Delsarte–Yudin bounds for 59 axes on ℝP³ with the image-screened repulsion 1/r − 1/√(r² + 0.09)

N = 59 undirected axes in ℝ⁴ act as classical particles. Two at an angle θ have the distance r = sin θ. (As unit quaternions they are orientations of a rigid body, and θ is half the rotation angle.) The energy E sums 1/r − 1/√(r² + 0.09) over all 1711 pairs, and E₀ is its minimum.

Bounds are rounded outwards (lower ones down, upper ones up). Gaps come from the printed bounds, and shares of the gap are rounded so that they add up.

Write 1/r − 1/√(r² + 0.09) as f(t), with t = cos²θ. The zonal polynomials of ℝP³ are P₁ = (4t − 1)/3, P₂ = (16t² − 12t + 1)/5, P₃ = (64t³ − 80t² + 24t − 1)/7, P₄ = (256t⁴ − 448t³ + 240t² − 40t + 1)/9, P₅ = (1024t⁵ − 2304t⁴ + 1792t³ − 560t² + 60t − 1)/11, P₆ = (4096t⁶ − 11264t⁵ + 11520t⁴ − 5376t³ + 1120t² − 84t + 1)/13, … By the addition theorem, each structure factor S_k = 1 + (2/59) Σ_pairs P_k(t) is a sum of squares. For h = Σ c_k P_k,
E = 1740.5 c₀ − 29.5 h(1) + Σ_pairs (f − h) + 29.5 Σ_(k≥1) c_k S_k,
so E₀ ≥ 1740.5 c₀ − 29.5 h(1) if h ≤ f and c₁, c₂, … ≥ 0.

Where should h touch f? The uniform moments are ⟨t^j⟩ = 1/4, 1/8, 5/64, 7/128, 21/512, 33/1024, … If S₁ to S_m vanished, a particle's 58 partners would have Σ t^j = 59⟨t^j⟩ − 1 = 55/4, 51/8, 231/64, 285/128, 727/512, 923/1024, … up to j = m. Rule m, the Gauss or Radau quadrature for these sums, puts w partners at each root t of a polynomial. As f's derivatives are nonnegative, its Hermite interpolant there is an h ≤ f. Each has c_k ≥ 0, and proves E₀ ≥ 29.5 Σ w f. The last column is the rule's own 1 + Σ w P_(m+1)(t), which no real configuration can make negative. All entries are calculated from the unrounded t and w.
m | polynomial | t (w) | f(t) | lower bound | S_(m+1)
1 | 232t − 55 | 0.237 (58) | 0.06209 | 106.2 | −10
2 | t(110t − 51) | 0 (28.34), 0.464 (29.66) | 0.04217, 0.1019 | 124.4 | −6.0
3 | 784t² − 528t + 39 | 0.084 (40.46), 0.589 (17.54) | 0.04787, 0.1470 | 133.22 | −3.2
4 | t(208t² − 176t + 27) | 0 (17.48), 0.201 (27.91), 0.645 (12.61) | 0.04217, 0.05817, 0.1792 | 136.306 | −0.41
5 | 1536t³ − 1360t² + 240t − 3 | 0.014 (20.81), 0.222 (25.02), 0.649 (12.17) | 0.04301, 0.06043, 0.1824 | 136.481 | 4.7
At m = 6, the rule has a root outside (0, 1). Rule 5 has S₇ = 0.25, S₈ = −1.5, S₉ = 2.6, S₁₀ = 0.042, S₁₁ = 2.3.

For an explicit h of degree 5, round the nodes to 0.01, 0.01, 0.22, 0.22, 0.65, 0.65 (doubled where h is tangent). Calculated unrounded and shown to 6 decimals, f's divided differences are
order 0: 0.042787, 0.042787, 0.060164, 0.060164, 0.182752, 0.182752
order 1: 0.062109, 0.082748, 0.109662, 0.285087, 0.701594
order 2: 0.098284, 0.128161, 0.407964, 0.968621
order 3: 0.142268, 0.437194, 1.303853
order 4: 0.460821, 1.354155
order 5: 1.395834
h = 0.042787 + 0.062109(t − 0.01) + 0.098284(t − 0.01)² + 0.142268(t − 0.01)²(t − 0.22) + 0.460821(t − 0.01)²(t − 0.22)² + 1.395834(t − 0.01)²(t − 0.22)²(t − 0.65)
= 0.042171 + 0.061242t + 0.037145t² + 0.427626t³ − 1.088554t⁴ + 1.395834t⁵
= 0.093253 + 0.25809 P₁ + 0.264602 P₂ + 0.17238 P₃ + 0.072143 P₄ + 0.014994 P₅.
Here f − h = (t − 0.01)²(t − 0.22)²(t − 0.65)² f⁽⁶⁾(ξ)/720 ≥ 0, h(1) = 0.875462 and E₀ ≥ 136.48.

Rule 5 violates S₈ ≥ 0. Linear programs go further, with h ≤ f proved in interval arithmetic.
degree | k > 5 held at S_k ≈ 0 | nearest shells t (w) with w ≥ 0.01, uncertified | lower bound | next S_k ≤ −0.002 (k ≤ 20) | seconds
8 | 7, 8 | 0.095 (12.13), 0.25 (19.43), 0.652 (11.87) | 136.569 | – | 0.04

The best of 1000 numerical descents has, numerically, 4 kinds of site (20 + 15 + 12 + 12), with t from 0 to 0.687. Its verified energy gives 136.569 ≤ E₀ ≤ 136.729. Random positions average 200.17, so the correlation energy (the amount that the upper bound saves) is 63.44. Relative to the correlation energy, the gap is 48% at degree 1, 19% at 2, 5.5% at 3, 0.67% at 4, 0.39% at 5 and 0.25% at 8.

Of the remaining gap of 0.160, Σ (f − h) supplies 24.3% (all shares are uncertified, and from unrounded values). Here the trial's pairs are assigned to the relaxed optimum's nearest shell in t:
r | partners, relaxed | partners, trial | share of gap
0.590 | 11.9 | 11.8 | 21.2%
0.866 | 19.4 | 19.66 | 2.3%
0.952 | 12.1 | 11.8 | 0.3%
1.000 | 14.6 | 14.75 | 0.5%
The S_k supply 75.7%. Forbidding P_k at degree 8 adds the last column to the relative gap. A 0 means zero within the solvers' tolerance.
k | c_k | relaxed S_k | trial S_k | share of gap | loss
1 | 0.243 | 0 | 0.00037 | 1.7% | 93%
2 | 0.235 | 0 | 0.0025 | 10.9% | 43%
3 | 0.137 | 0 | 0.011 | 27.6% | 17%
4 | 0.0422 | 0 | 0.039 | 30.3% | 4.9%
5 | 0 | 0.13 | 0.070 | 0% | 0
6 | 0 | 4.5 | 4.5 | 0% | 0
7 | 0.00635 | 0 | 0.024 | 2.9% | 0.11%
8 | 0.00394 | 0 | 0.032 | 2.3% | 0.14%

No slack term can exceed the gap, so a ground state has every r ≥ 0.37 (by interval bounds on the last f − h; the trial's least is 0.559) and S₁ ≤ 0.160/(29.5c₁) ≤ 0.023.